Quantum bond vibrations in a C₂₁H₁₅ skeleton with two six-membered rings, one seven-membered ring and one eight-membered ring

In a Su–Schrieffer–Heeger model without Coulomb terms, 21 π electrons in all, each of spin ½, move on 21 carbon atoms, bonded along 1–2–3–4–5–6–7–8–9–10–1, 3–8, 6–16–15–14–13–12–11–7, 11–21–20–19–18–17–12. The one-electron matrix h has −t on each of the 24 bonds, and each t is the coordinate of its own untruncated oscillator, with the potential (t − 1)²/κ and the quantum ω. In units of an unstrained bond's hopping, κ = 0.4 and ω = 0.1. Enclose the ground energy E, counted from the free oscillators' zero-point energy.

Bounds are rounded outwards (lower ones down, upper ones up), and both terms of a bond's energy are rounded so as to lower it. The tables' gaps come from the printed numbers.

At t = 1, det(x + h) = x²¹ − 24x¹⁹ + 243x¹⁷ − 1361x¹⁵ − 2x¹⁴ + 4641x¹³ + 30x¹² − 9981x¹¹ − 172x¹⁰ + 13542x⁹ + 482x⁸ − 11238x⁷ − 694x⁶ + 5297x⁵ + 486x⁴ − 1205x³ − 134x² + 84x + 6. The occupied Hückel levels are −2.482, −2.143, −1.853, −1.640, −1.495, −1.363, −1.173, −1.037, −0.736, −0.306, 0.069, the last singly, which before rounding give −28.391. A Lewis structure that doubles 1–10, 3–4, 5–6, 7–11, 8–9, 12–17, 13–14, 15–16, 18–19, 20–21, at t = 1.4, gives E ≤ −10·2.4 = −24.

At any geometry the electrons' energy is at least −tr|X|, with X = h − μ, and tr|X| ≤ tr(A + XA⁻¹X)/2 for every matrix A > 0. That is quadratic in the t's, so H lies above a set of softened harmonic oscillators. For μ = 0 and a diagonal A, each atom adds −A/2. A bond gains −ct², with c the mean of 1/A on its two atoms, and its ground energy is −c/(1 − κc) + (ω/2)(√(1 − κc) − 1).
A = 1.9, as in McClelland's bound, gives E ≥ −21·0.95 − 24(0.6667 + 0.0056) = −36.0852. Better, take A = 1.8 on the 15 atoms with two bonds and 2.2 on the six atoms with three bonds:
eleven bonds of type 2–2: c = 5/9, 1 − κc = 7/9, energy −0.7143 − 0.006
eight bonds of type 2–3: c = 50/99, 1 − κc = 79/99, energy −0.633 − 0.0054
five bonds of type 3–3: c = 5/11, 1 − κc = 9/11, energy −0.5556 − 0.0048
So E ≥ −(15·1.8 + 6·2.2)/2 − 11·0.7203 − 8·0.6384 − 5·0.5604 = −35.9325.

From above, relaxing the bonds to t = 1 + κp, with p the bond order, moves the levels to −3.03, −2.64, −2.30, −2.05, −1.85, −1.70, −1.47, −1.27, −0.95, −0.41, 0.11, at an elastic cost of 3.436. From the unrounded levels, that determinant gives E ≤ −31.819, and mixing in states with one phonon and one electron–hole pair gives E ≤ −31.875 (50 ms). The tables give upper minus lower bound relative to the upper bound's gain over Hückel, here 3.484. The choice A = |X|, with μ at the Fermi level, makes the inequality exact at one geometry, but here μ lies on the half-filled level, so |X| is singular. The first two rows are worked above, and the last bound is a separate certificate with a full matrix A.
A | E ≥ | gap
a number | −36.0852 | 121%
by number of bonds | −35.9325 | 116%
optimized (30 ms) | −32.180 | 8.8%

The optimized A leaves frequencies of 0.56 to 0.90 times ω. Against the determinant it loses 0.361, 27% of that in the potential's minimum and 73% in zero-point energy, while the phonon admixture gains 0.056. Uncertified:
bonds | relaxed t | mean t in the lower bound
1–2, 9–10, 15–16 | 1.29 | 1.29
1–10, 12–17 | 1.24 | 1.24
2–3, 8–9 | 1.23 | 1.23
3–4, 7–8 | 1.20 | 1.20
3–8, 12–13 | 1.21 | 1.21
4–5 | 1.30 | 1.30
5–6, 6–7, 14–15 | 1.22 | 1.22
6–16 | 1.19 | 1.19
7–11 | 1.18 | 1.18
11–12 | 1.16 | 1.17
11–21 | 1.26 | 1.25
13–14 | 1.28 | 1.28
17–18, 19–20 | 1.26 | 1.26
18–19, 20–21 | 1.25 | 1.25

one change | range of relaxed t | E ≥, optimized A | E ≤ | gap
ω = 0.03 | as above | −31.978 | −31.837 | 4.1%
ω = 0.3 | as above | −32.656 | −31.967 | 19%
ω = 0.5 | as above | −33.081 | −32.043 | 28%
ω = 1 | as above | −34.048 | −32.189 | 49%
κ = 0.1 | 1.04 to 1.07 | −29.378 | −29.263 | 13%
κ = 0.2 | 1.08 to 1.15 | −30.319 | −30.134 | 11%
κ = 0.3 | 1.12 to 1.22 | −31.252 | −31.005 | 9.4%
κ = 1.2 | 1.44 to 1.95 | −39.590 | −38.846 | 7.1%
κ = 1.5 | 1.53 to 2.22 | −42.407 | −41.474 | 7.1%